Tsirelson's bound for a Bell operator with 4 + 4 observables

Hermitian operators Aᵢ on one system and Bⱼ on another all square to 1. Let E₀ be the least mean of H over all such operators and all states. Does the bound for numbers ±1 still hold?
  (a) H = A₁(B₁ + B₂ + B₃) + A₂(B₁ − B₃) + A₃(B₂ + B₃ − B₄) + A₄(B₃ − B₄)
  (b) H = A₁(3B₁ + B₂ + B₃) + A₂(2B₁ − 3B₃) + A₃(2B₂ + B₃ + B₄) + A₄(B₃ + 2B₄)
  (c) H = A₁(B₁ + B₂ + B₃) + A₂(B₁ + B₃) + A₃(B₂ − B₃ + B₄) + A₄(B₃ − B₄)
  (d) H = A₁(B₁ + B₂ + B₃) + A₂(B₁ − B₃) + A₃(B₂ − B₃ + B₄) + A₄(B₃ + B₄)

Bounds are rounded outwards (lower ones down, upper ones up). Percentages come from the rounded numbers as printed.

(a) Write H = Σ AᵢCᵢ. With numbers ±1, the best A's give −Σ|Cᵢ|, and B₁ = 1 loses nothing. The signs of the B's give Σ|Cᵢ| = 4 for ++++, 8 for +++−, 6 for ++−+, 4 for ++−−, 2 for +−++, 4 for +−+−, 8 for +−−+, 4 for +−−−. So classically H ≥ −8.

For operators, with braces for anticommutators,
  C₁² = 3 + {B₁, B₂} + {B₁, B₃} + {B₂, B₃}
  C₂² = 2 − {B₁, B₃}
  C₃² = 3 + {B₂, B₃} − {B₂, B₄} − {B₃, B₄}
  C₄² = 2 − {B₃, B₄}
Weights are chosen roughly in proportion to 1/√⟨Cᵢ²⟩ at a numerical minimum of ⟨H⟩. The anticommutators cancel or fit into squares: W = 2C₁² + 4C₂² + 2C₃² + 3C₄² = 26 + 2{B₁, B₂} − 2{B₁, B₃} + 4{B₂, B₃} − 2{B₂, B₄} − 5{B₃, B₄} = 49 − [(B₁ − 2B₂ + 2B₃)² + 2(B₂ + B₄)² + 5(B₃ + B₄)²] ≤ 49. As ⟨AᵢCᵢ⟩² ≤ ⟨Cᵢ²⟩, Cauchy–Schwarz gives ⟨H⟩² ≤ (1/2 + 1/4 + 1/2 + 1/3)·49 = 931/12, and E₀ ≥ −7√57/6 ≥ −8.8082.

In a singlet, spin components along unit vectors a and b have the mean product −a·b, so an Aᵢ along Cᵢ gives minus its length. With Pauli matrices Z and X, take B₁ = Z, B₂ = (5/13)Z + (12/13)X, B₃ = X, B₄ = −X. Then
  C₁ = (18/13)Z + (25/13)X, of length √949/13
  C₂ = Z − X, of length √2
  C₃ = (5/13)Z + (38/13)X, of length √1469/13
  C₄ = 2X, of length 2
and ⟨H⟩ ≤ −8.7321, which breaks the classical bound.

Hence −8.8082 ≤ E₀ ≤ −8.7321, a gap of 10% of the trial state's violation of the classical bound (8.7321 − 8 = 0.7321).

(b) The signs of the B's give Σ|Cᵢ| = 13 for ++++, 9 for +++−, 11 for ++−+, 11 for ++−−, 7 for +−++, 7 for +−+−, 9 for +−−+, 13 for +−−−. So classically H ≥ −13.

For operators,
  C₁² = 11 + 3{B₁, B₂} + 3{B₁, B₃} + {B₂, B₃}
  C₂² = 13 − 6{B₁, B₃}
  C₃² = 6 + 2{B₂, B₃} + 2{B₂, B₄} + {B₃, B₄}
  C₄² = 5 + 2{B₃, B₄}
Then W = 3C₁² + 3C₂² + 3C₃² + 4C₄² = 110 + 9{B₁, B₂} − 9{B₁, B₃} + 9{B₂, B₃} + 6{B₂, B₄} + 11{B₃, B₄} = 169 − [(1/7)(7B₁ − 9B₂ + 9B₃)² + (3/14)(4B₂ + 3B₃ − 7B₄)² + (13/2)(B₃ − B₄)²] ≤ 169. So ⟨H⟩² ≤ (1/3 + 1/3 + 1/3 + 1/4)·169 = 845/4, and E₀ ≥ −13√5/2 ≥ −14.5345.

Take B₁ = Z, B₂ = (3/5)Z + (4/5)X, B₃ = X, B₄ = X. Then
  C₁ = (18/5)Z + (9/5)X, of length 9√5/5
  C₂ = 2Z − 3X, of length √13
  C₃ = (6/5)Z + (18/5)X, of length 6√10/5
  C₄ = 3X, of length 3
and ⟨H⟩ = −3 − 9√5/5 − 6√10/5 − √13 ≤ −14.4252, which breaks the classical bound.

Hence −14.5345 ≤ E₀ ≤ −14.4252, a gap of 7.7% of the trial state's violation of the classical bound (14.4252 − 13 = 1.4252).

(c) The signs of the B's give Σ|Cᵢ| = 6 for ++++, 8 for +++−, 6 for ++−+, 2 for ++−−, 4 for +−++, 8 for +−+−, 4 for +−−+, 2 for +−−−. So classically H ≥ −8.

For operators,
  C₁² = 3 + {B₁, B₂} + {B₁, B₃} + {B₂, B₃}
  C₂² = 2 + {B₁, B₃}
  C₃² = 3 − {B₂, B₃} + {B₂, B₄} − {B₃, B₄}
  C₄² = 2 − {B₃, B₄}
Then W = C₁² + C₂² + C₃² + C₄² = 10 + {B₁, B₂} + 2{B₁, B₃} + {B₂, B₄} − 2{B₃, B₄} = 19 − [(−B₁ + B₂ − B₄)² + (B₁ − 2B₃ − B₄)²] ≤ 19. So ⟨H⟩² ≤ (1 + 1 + 1 + 1)·19 = 76, and E₀ ≥ −2√19 ≥ −8.7178.

Take B₁ = Z, B₂ = (3/5)Z + (4/5)X, B₃ = (4/5)Z − (3/5)X, B₄ = −(3/5)Z + (4/5)X. Then
  C₁ = (12/5)Z + (1/5)X, of length √145/5
  C₂ = (9/5)Z − (3/5)X, of length 3√10/5
  C₃ = −(4/5)Z + (11/5)X, of length √137/5
  C₄ = (7/5)Z − (7/5)X, of length 7√2/5
and ⟨H⟩ ≤ −8.6265, which breaks the classical bound.

Hence −8.7178 ≤ E₀ ≤ −8.6265, a gap of 15% of the trial state's violation of the classical bound (8.6265 − 8 = 0.6265).

(d) The signs of the B's give Σ|Cᵢ| = 6 for ++++, 4 for +++−, 6 for ++−+, 6 for ++−−, 4 for +−++, 4 for +−+−, 4 for +−−+, 6 for +−−−. So classically H ≥ −6.

For operators,
  C₁² = 3 + {B₁, B₂} + {B₁, B₃} + {B₂, B₃}
  C₂² = 2 − {B₁, B₃}
  C₃² = 3 − {B₂, B₃} + {B₂, B₄} − {B₃, B₄}
  C₄² = 2 + {B₃, B₄}
Then W = 3C₁² + 4C₂² + 3C₃² + 4C₄² = 34 + 3{B₁, B₂} − {B₁, B₃} + 3{B₂, B₄} + {B₃, B₄} = 47 − [(B₁ + B₃ − B₄)² + (1/2)(2B₁ − 3B₂ + B₄)² + (3/2)(B₂ − B₄)²] ≤ 47. So ⟨H⟩² ≤ (1/3 + 1/4 + 1/3 + 1/4)·47 = 329/6, and E₀ ≥ −7.4050.

Take B₁ = Z, B₂ = (12/13)Z + (5/13)X, B₃ = −(5/13)Z + (12/13)X, B₄ = (4/5)Z + (3/5)X. Then
  C₁ = (20/13)Z + (17/13)X, of length √689/13
  C₂ = (18/13)Z − (12/13)X, of length 6√13/13
  C₃ = (137/65)Z + (4/65)X, of length 17√65/65
  C₄ = (27/65)Z + (99/65)X, of length 9√130/65
and ⟨H⟩ ≤ −7.3705, which breaks the classical bound.

Hence −7.4050 ≤ E₀ ≤ −7.3705, a gap of 2.5% of the trial state's violation of the classical bound (7.3705 − 6 = 1.3705).